Density inequalities against level counting for Mc

In atomic units and in the continuum, 115 electrons around a fixed charge 115 have H = Σ (pᵢ²/2 − 115/rᵢ) + Σ 1/rᵢⱼ, with 6555 pairs. Bound the lowest energy E.

Final and intermediate bounds are rounded outwards (lower ones down, upper ones up) unless marked ≈, with the constant K rounded down. Gaps come from the printed bounds.

1. No repulsion. The kinetic energy at density ρ is at least K∫ρ^(5/3) (Lieb–Thirring), with K = 2.23 (Frank, Hundertmark, Jex and Nam), and Kρ^(5/3) − Wρ ≥ −cW₊^(5/2) with c = 0.4(0.6/K)^(3/2). Here c ≤ 0.0559. Write 115/r = W + 115/0.42, so that W > 0 only for r < 0.42 and ∫W₊^(5/2) = (5π²/4)·115^(5/2)·√0.42 ≤ 1134000. Then E ≥ −0.0559·1134000 − 115·115/0.42 ≥ −94900.

2. Screening. By Lieb and Oxford, Σ 1/rᵢⱼ averages at least the Hartree energy D less 1.68∫ρ^(4/3). Since 1.68ρ^(4/3) ≤ 0.05ρ^(5/3) + 0.84²ρ/0.05, that costs 0.84²·115/0.05 ≤ 1623 and leaves K = 2.18, with c ≤ 0.0578. By convexity D ≥ ∫ρu/r − ½∫u′²dr for any u(r) with u(0) = 0.
Take u = 115 − 115(1 − x)² for x = r/0.38 below 1, and u = 115 beyond. Then (115 − u)/r = W, with W = 115(1 − x)²/r inside and W = 0 outside.
½∫u′²dr = (115²·4/3)/0.76 ≤ 23210 and ∫W₊^(5/2) = 4π·(512/693)·115^(5/2)·√0.38 ≤ 811700, so
E ≥ −0.0578·811700 − 23210 − 1623 ≥ −71800.
With u = 115 − 115/(1 + 4.1r)² the potential left over has rW = 115/(1 + 4.1r)².
½∫u′²dr = 2·115²·4.1/5 ≤ 21690 and ∫W₊^(5/2) = (35π²/32)·115^(5/2)/√4.1 ≤ 756100, so
E ≥ −0.0578·756100 − 21690 − 1623 ≥ −67100.

3. Counting levels instead. Without repulsion the electrons fill the shells −13225/(2n²) as 2, 8, 18, 32, 50, 5, and E ≥ −(13225/2)·(2 + 8/4 + 18/9 + 32/16 + 50/25 + 5/36) ≥ −67100.

4. A trial state. For this bound, take the filling 1s² 2p⁶ 2s² 3d¹⁰ 3s² 3p⁶ 4f¹⁴ 4s² 4p⁶ 4d¹⁰ 5g¹⁸ 5s² 5p⁶ 5d¹⁰ 5f¹⁴ 6h⁵, which needn't be the atom's own. Average over determinants and drop exchange. By Newton's theorem each pair repels by at most ⟨1/r⟩ of its later member, so each subshell sees a point charge Z* and can be hydrogenic. Within a nodeless one there is a further factor 1 − C(4n, 2n)/16ⁿ, at most 5/8 for 1s, 0.73 for 2p, 0.78 for 3d, 0.81 for 4f, 0.83 for 5g and 0.84 for 6h. Some combination of hydrogenic 4f and 5f is orthogonal to the 4f already chosen, and serves as 5f with energy at most −Z*²/50; likewise for 2s, 3s, 3p, 4s, 4p, 4d, 5s, 5p and 5d.
1s²: Z* = 115 − 5/16 = 114.6875, energy −2·114.6875²/2 ≤ −13153
2p⁶: Z* = 115 − 2 − 2.5·0.73 = 111.175, energy −6·111.175²/8 ≤ −9269
2s²: Z* = 115 − 8 − 0.5 = 106.5, energy −2·106.5²/8 ≤ −2835
3d¹⁰: Z* = 115 − 10 − 4.5·0.78 = 101.49, energy −10·101.49²/18 ≤ −5722
3s²: Z* = 115 − 20 − 0.5 = 94.5, energy −2·94.5²/18 ≤ −992
3p⁶: Z* = 115 − 22 − 2.5 = 90.5, energy −6·90.5²/18 ≤ −2730
4f¹⁴: Z* = 115 − 28 − 6.5·0.81 = 81.735, energy −14·81.735²/32 ≤ −2922
4s²: Z* = 115 − 42 − 0.5 = 72.5, energy −2·72.5²/32 ≤ −328
4p⁶: Z* = 115 − 44 − 2.5 = 68.5, energy −6·68.5²/32 ≤ −879
4d¹⁰: Z* = 115 − 50 − 4.5 = 60.5, energy −10·60.5²/32 ≤ −1143
5g¹⁸: Z* = 115 − 60 − 8.5·0.83 = 47.945, energy −18·47.945²/50 ≤ −827
5s²: Z* = 115 − 78 − 0.5 = 36.5, energy −2·36.5²/50 ≤ −53
5p⁶: Z* = 115 − 80 − 2.5 = 32.5, energy −6·32.5²/50 ≤ −126
5d¹⁰: Z* = 115 − 86 − 4.5 = 24.5, energy −10·24.5²/50 ≤ −120
5f¹⁴: Z* = 115 − 96 − 6.5 = 12.5, energy −14·12.5²/50 ≤ −43
6h⁵: Z* = 115 − 110 − 2·0.84 = 3.32, energy −5·3.32²/72 ≤ −0.76
The sum is −41142.76, and rounding up, E ≤ −41100.

Result: −67100 ≤ E ≤ −41100. Relative to the trial state's total binding, 41100, the gaps are 131% (Lieb–Thirring), 74.7% (quadratic screening), 63.3% (algebraic screening) and 63.3% (bare shells). A numerical mean field gives −43600 (uncertified), 23500 above the lower bound and 2500 below the upper. Steps 1 and 3 bound the same operator, and step 1 is 27800 lower. With its radius retuned it scales as 1/K, so the semiclassical K = 2.871 would give −94900·2.23/2.871 ≈ −73700. Screening wins back 27800, which is equal to that loss of 27800.